7 repelling beads joined by 11 springs

Classical beads a to g move in a plane. Each of the springs ab, ae, bc, bd, be, bf, cd, ce, cg, ef, fg has the energy r²/2, and each of the 21 pairs of beads adds 1/r, r being their distance. Springs can cross. Enclose the lowest energy E₀.

Bounds are rounded outwards (lower ones down, upper ones up), the best c down, and energies in other dimensions up. Unless stated otherwise, gaps come from the printed bounds.

For any w > 0, 1/r ≥ m(w) − wr²/2 with m = (3/2)w^(1/3), and equality at w = 1/r³. Giving each pair a weight w leaves Σ m(w) plus a quadratic form in the positions, with the matrix Ω = L − L(w), where L is the springs' graph Laplacian and L(w) that of the weights. So Ω ⪰ 0 proves E₀ ≥ Σ m(w).

Equal weights. The degrees are 2, 5, 4, 2, 4, 3, 2, and det(λ − L) = λ(λ⁶ − 22λ⁵ + 192λ⁴ − 846λ³ + 1975λ² − 2308λ + 1057). Its lowest nonzero root, 1.4877, must cover the eigenvalue 7w of L(w), so w = 0.2125 (rounded down) and E₀ ≥ 18.79.

Paths. There are 11, 9, 1 pairs at graph distances D = 1, 2, 3. Try w = c/D³. By Cauchy–Schwarz a pair's r² is at most D times the sum of r² along a shortest path, so it loads each spring there by c/D², shared equally among such paths. The eight heaviest loads, divided by c, are
cg: 1 + (7/3)/4 + (1/2)/9 = 1.6389
bd: 1 + (5/2)/4 = 1.625
bf: 1 + (7/3)/4 + (1/4)/9 = 1.6111
ab: 1 + 2/4 + (1/2)/9 = 1.5556
ce: 1 + (11/6)/4 + (1/4)/9 = 1.4861
fg: 1 + (4/3)/4 + (1/2)/9 = 1.3889
cd: 1 + (3/2)/4 = 1.375
bc ef: 1 + (4/3)/4 + (1/4)/9 = 1.3611
Loads up to 1 keep Ω ⪰ 0, so c ≈ 0.6102. The unrounded c gives m ≈ 1.2723, 0.6361, 0.4241 and E₀ ≥ 20.14. Testing Ω directly allows c = 0.7167, for 21.25.

Free weights. E is convex in the Gram matrix of the beads, so its minimum in 6 dimensions is easy to find, and its unrounded distances give the best w, here rounded down.
pairs | D | r | w | m | r in 2D
ab | 1 | 1.202 | 0.575 | 1.2473 | 1.20
ae | 1 | 1.110 | 0.731 | 1.3512 | 1.09
bc | 1 | 1.041 | 0.886 | 1.4407 | 0.96
bd | 1 | 1.203 | 0.574 | 1.2466 | 1.19
be | 1 | 0.928 | 1.25 | 1.6158 | 0.87
bf | 1 | 1.294 | 0.461 | 1.1588 | 1.45
cd | 1 | 1.128 | 0.695 | 1.3287 | 1.11
ce | 1 | 1.267 | 0.491 | 1.1834 | 1.41
cg | 1 | 1.240 | 0.524 | 1.2093 | 1.22
ef | 1 | 1.087 | 0.779 | 1.3802 | 0.98
fg | 1 | 1.153 | 0.652 | 1.3007 | 1.12
ac | 2 | 2.067 | 0.113 | 0.7252 | 2.13
ad | 2 | 2.197 | 0.0942 | 0.6825 | 2.22
af | 2 | 1.949 | 0.135 | 0.7695 | 2.07
bg | 2 | 1.921 | 0.14 | 0.7789 | 2.01
cf | 2 | 1.352 | 0.404 | 1.1089 | 1.26
de | 2 | 1.947 | 0.135 | 0.7695 | 2.03
df | 2 | 2.188 | 0.0954 | 0.6854 | 2.29
dg | 2 | 2.224 | 0.0908 | 0.6742 | 2.29
eg | 2 | 1.845 | 0.159 | 0.8126 | 1.96
ag | 3 | 2.861 | 0.0427 | 0.5243 | 2.99
Ω has the diagonal 0.309, 1.114, 0.887, 0.316, 0.455, 0.474, 0.392, and exact elimination finds only the positive pivots 0.309, 0.530, 0.842, 0.002, 0.002, 0.005. So E₀ ≥ 21.993. Weights of 14 digits (<0.01 s) give 22.002, and with the best of 150 descents in 2D,
22.002 ≤ E₀ ≤ 22.089.

Relative to the upper bound, the gap is 15% with equal weights, 8.8% with paths, 3.8% with the best c and 0.39% with free weights. The relaxed optimum spans 3 dimensions (numerically), with Σx² = 4.81, 3.13, 0.381 along its principal axes. The trial has Σx² = 5.37, 3.41. Of the gap, from unrounded values, 7.8% is the quadratic form Ω, and the tangents lose 92.2%, led by the rows of ef (17.6%), bf (17.3%) and ce (15.5%). The best energies found in 1D (27.040) and in 3D (22.003) obey the same bound.